Exactly solvable pieces for the spin-3/2 Heisenberg model on the J₁–J₂ face-centred cubic lattice, J = (1, 2/3)

Spins 3/2 sit on the infinite J₁–J₂ face-centred cubic lattice. Its 3D cell has one site (A), and A(1,0,0) is A shifted by (1,0,0) cells. Each cell's nine bonds form two symmetry classes:
class 1, J₁ = 1: A–A(1,0,0), A–A(0,1,0), A–A(0,0,1), A–A(1,−1,0), A–A(1,0,1), A–A(0,1,1) (first neighbours, making a connected net)
class 2, J₂ = 2/3: A–A(1,1,1), A–A(1,−1,1), A–A(1,−1,−1) (second neighbours, making separate nets)
H = Σ J Sᵢ·Sⱼ counts each bond once, with ħ = 1. Bound the ground-state energy per site, e.

Decimal bounds are rounded outwards (lower ones down, upper ones up). Gaps and percentages come from the printed numbers.

Let cₖ be the mean of ⟨S·S⟩ over class k. The classes have 6 and 3 bonds per site, so e = 6c₁ + 2c₂. An operator inequality on a small piece, averaged over its symmetry copies, constrains c₁ and c₂ in any state. Minimizing e under such constraints gives a lower bound. A piece's sites are numbered as listed, and a sum of spins shares its letter with its quantum number.

Single bonds allow −15/4 ≤ c₁, c₂ ≤ 9/4, so e ≥ −30, with the optimum c = (−15/4, −15/4).

Stars.
(a) On the twelve-arm star {A, A(1,0,0), A(−1,0,0), A(0,1,0), A(0,−1,0), A(0,0,1), A(0,0,−1), A(1,−1,0), A(−1,1,0), A(1,0,1), A(−1,0,−1), A(0,1,1), A(0,−1,−1)}, K = S₂+…+S₁₃ and T = S₁+K give S₁·K = (1/2)T(T+1) − (1/2)K(K+1) − 15/8, with minimum −57/2 at (K, T) = (18, 33/2) (next −27 at (17, 31/2), then −51/2 at (16, 29/2)). Its twelve bonds of class 1 give 12c₁ ≥ −57/2, which the last optimum's −45 violates.
(b) On the 18-arm star {A, A(1,0,0), A(−1,0,0), A(0,1,0), A(0,−1,0), A(0,0,1), A(0,0,−1), A(1,−1,0), A(−1,1,0), A(1,0,1), A(−1,0,−1), A(0,1,1), A(0,−1,−1), A(1,1,1), A(1,−1,1), A(1,−1,−1), A(−1,1,1), A(−1,1,−1), A(−1,−1,−1)}, K = S₂+…+S₁₉ and T = S₁+K give S₁·K = (1/2)T(T+1) − (1/2)K(K+1) − 15/8, with minimum −42 at (K, T) = (27, 51/2) (next −81/2 at (26, 49/2), then −39 at (25, 47/2)). Its twelve class-1 and six class-2 bonds give 12c₁ + 6c₂ ≥ −42, which the last optimum's −135/2 violates.
By (a) and (b), e = (1/6)(12c₁) + (1/3)(12c₁ + 6c₂) ≥ −19/4 − 14 = −75/4, now at c = (−19/8, −9/4).

Simplices.
(c) On the 6-site simplex {A, A(1,0,0), A(0,0,−1), A(1,−1,0), A(0,−1,−1), A(1,−1,−1)}, T = S₁+…+S₆ gives (the sum of all pairs' products among S₁, S₂, S₃, S₄, S₅, S₆) = (1/2)T(T+1) − 45/4, with minimum −45/4 at T = 0 (next −41/4 at 1, then −33/4 at 2). Its twelve class-1 and three class-2 bonds give 12c₁ + 3c₂ ≥ −45/4, which the last optimum's −141/4 violates.
The new optimum also rests on a piece of an earlier kind.
(d) On the six-arm star {A, A(1,1,1), A(1,−1,1), A(1,−1,−1), A(−1,1,1), A(−1,1,−1), A(−1,−1,−1)}, K = S₂+…+S₇ and T = S₁+K give S₁·K = (1/2)T(T+1) − (1/2)K(K+1) − 15/8, with minimum −15 at (K, T) = (9, 15/2) (next −27/2 at (8, 13/2), then −12 at (7, 11/2)). Its six bonds of class 2 give 6c₂ ≥ −15, which the last optimum's −27/2 satisfies.
By (d) and (c), e = (1/12)(6c₂) + (1/2)(12c₁ + 3c₂) ≥ −5/4 − 45/8 = −55/8, now at c = (−5/16, −5/2).

Complete multipartite pieces.
(e) On the square pyramid {A(1,0,0), A, A(2,0,0), A(1,1,1), A(1,−1,−1)}, K = S₂+S₃, L = S₄+S₅ and T = S₁+K+L give S₁·K + S₁·L + K·L = (1/2)T(T+1) − (1/2)L(L+1) − (1/2)K(K+1) − 15/8, with minimum −27/2 at (K, L, T) = (3, 3, 1/2) (next −12 at (3, 3, 3/2)). Its bonds 1–2, 1–3, 1–4, 1–5 (class 1) and 2–4, 2–5, 3–4, 3–5 (class 2) give 4c₁ + 4c₂ ≥ −27/2, which the last optimum's −45/4 satisfies.
They gain nothing, as c = (−5/16, −5/2) still satisfies all 13 inequalities kept for these pieces. The others aren't listed here.

Pieces with weighted inner bonds gain nothing, as c = (−5/16, −5/2) still satisfies all 496 inequalities kept for these pieces, which aren't listed here.

Trial states give upper bounds.
Put A up, reversing with each step along the third axis. Then 3 of 6 and 3 of 3 bonds are antiparallel, so c = (0, −9/4) and e ≤ −9/2 = −4.5.
On each antiparallel bond, with i up and j down, now apply exp(−2iθ SˣᵢSʸⱼ), and write s = sin θ, u = cos θ. These gates commute, and a partner of spin S shortens a site's mean spin by u^(2S). Summing 2S over a site's partners gives m = 36. With g = uᵐ⁻¹, a gated bond's ⟨S·S⟩ is multiplied by gᵢgⱼ + s(gᵢ + gⱼ), and any other's by u^(2S) for each partner that its ends don't share:
  c₁ = (9/8)u³⁶ − (9/8)u⁷⁰ − (9/4)su³⁵
  c₂ = −(9/4)u⁷⁰ − (9/2)su³⁵
At s = 0.04, c ≈ (−0.05816, −2.30239) and e ≤ −4.9537.

Each row keeps the pieces above it, except in the last column. Gaps run from the exact fractions above to the −4.9537 of the gated state, relative to its magnitude.
pieces added | inequalities kept for these pieces (the strongest for each left side) | e ≥ | gap | e ≥ from these and single bonds
single bonds | 4 | −30.0000 | 506% | −30.0000
stars | 4 | −18.7500 | 279% | −18.7500
simplices | 4 | −6.8750 | 39% | −7.5000
complete multipartite pieces | 13 | −6.8750 | 39% | −10.3500
pieces with weighted inner bonds | 496 | −6.8750 | 39% | −7.2632
The last column also rests on:
  7c₁ + 2c₂ ≥ −45/4, from equal weights on the triangular bipyramid {A(0,1,0), A(1,0,1), A(0,1,1), A, A(1,0,0)}
  10c₁ + 12c₂ ≥ −81/2, from weights 3 (1–3, 1–4, 1–5, 2–3, 2–4, 2–5) and 2 (3–4, 3–5) on the square pyramid {A, A(2,0,0), A(1,0,0), A(1,1,1), A(1,−1,−1)}
  40c₁ + 10c₂ ≥ −75/2, from weights 4 (3–4, 3–5, 3–6, 4–5, 4–6, 5–6), 3 (1–3, 1–4, 1–5, 1–6, 2–3, 2–4, 2–5, 2–6) and 2 (1–2) on the 6-site simplex {A, A(1,0,0), A(0,1,0), A(1,0,1), A(0,1,1), A(1,1,1)}
  for simplices, e = (1/2)c₂ + (1/2)(12c₁ + 3c₂) ≥ −15/8 − 45/8 = −15/2
  for complete multipartite pieces, e = (1/10)(4c₁ + 4c₂) + (4/5)(7c₁ + 2c₂) ≥ −27/20 − 9 = −207/20
  for pieces with weighted inner bonds, e = (1/19)(10c₁ + 12c₂) + (13/95)(40c₁ + 10c₂) ≥ −81/38 − 195/38 = −138/19
Of the inequalities kept in all rows together, 509 aren't printed above, as no bound in the table needs them.

So −6.8750 ≤ e ≤ −4.9537. The gated state leaves slack 1.1857 in (d) and 3.6449 in (c). Multiplied by 1/12 and 1/2, that is 5% and 95% of the gap of 1.9213. With e ≤ −4.9537, single bonds and the lettered inequalities force −1.274 ≤ c₁ ≤ 0.008; −2.500 ≤ c₂ ≤ 1.343.

Varying J₂ alone also uses:
  47c₁ ≥ −225/4, from weights 5 (1–2, 3–4, 5–6) and 4 (1–3, 1–4, 1–5, 1–6, 2–3, 2–4, 2–5, 2–6) on the 6-site piece {A, A(1,0,0), A(0,1,0), A(0,0,−1), A(1,−1,0), A(1,0,1)}
  138c₁ + 24c₂ ≥ −135, from weights 11 (1–2, 1–3, 2–3, 5–6, 5–7, 6–7) and 8 (1–4, 1–5, 1–6, 1–7, 2–4, 2–5, 2–6, 2–7, 3–4, 3–5, 3–6, 3–7) on the 7-site piece {A, A(1,0,0), A(0,1,0), A(0,0,−1), A(1,0,1), A(0,1,1), A(1,1,1)}
The bound is then a broken line:
J₂ | optimal c | e ≥
0 to 8/23 | (−225/188, 945/752) | −675/94 + (2835/752)J₂
8/23 to 1/2 | (−15/14, 15/28) | −45/7 + (45/28)J₂
1/2 to 2 | (−5/16, −5/2) | −15/8 − (15/2)J₂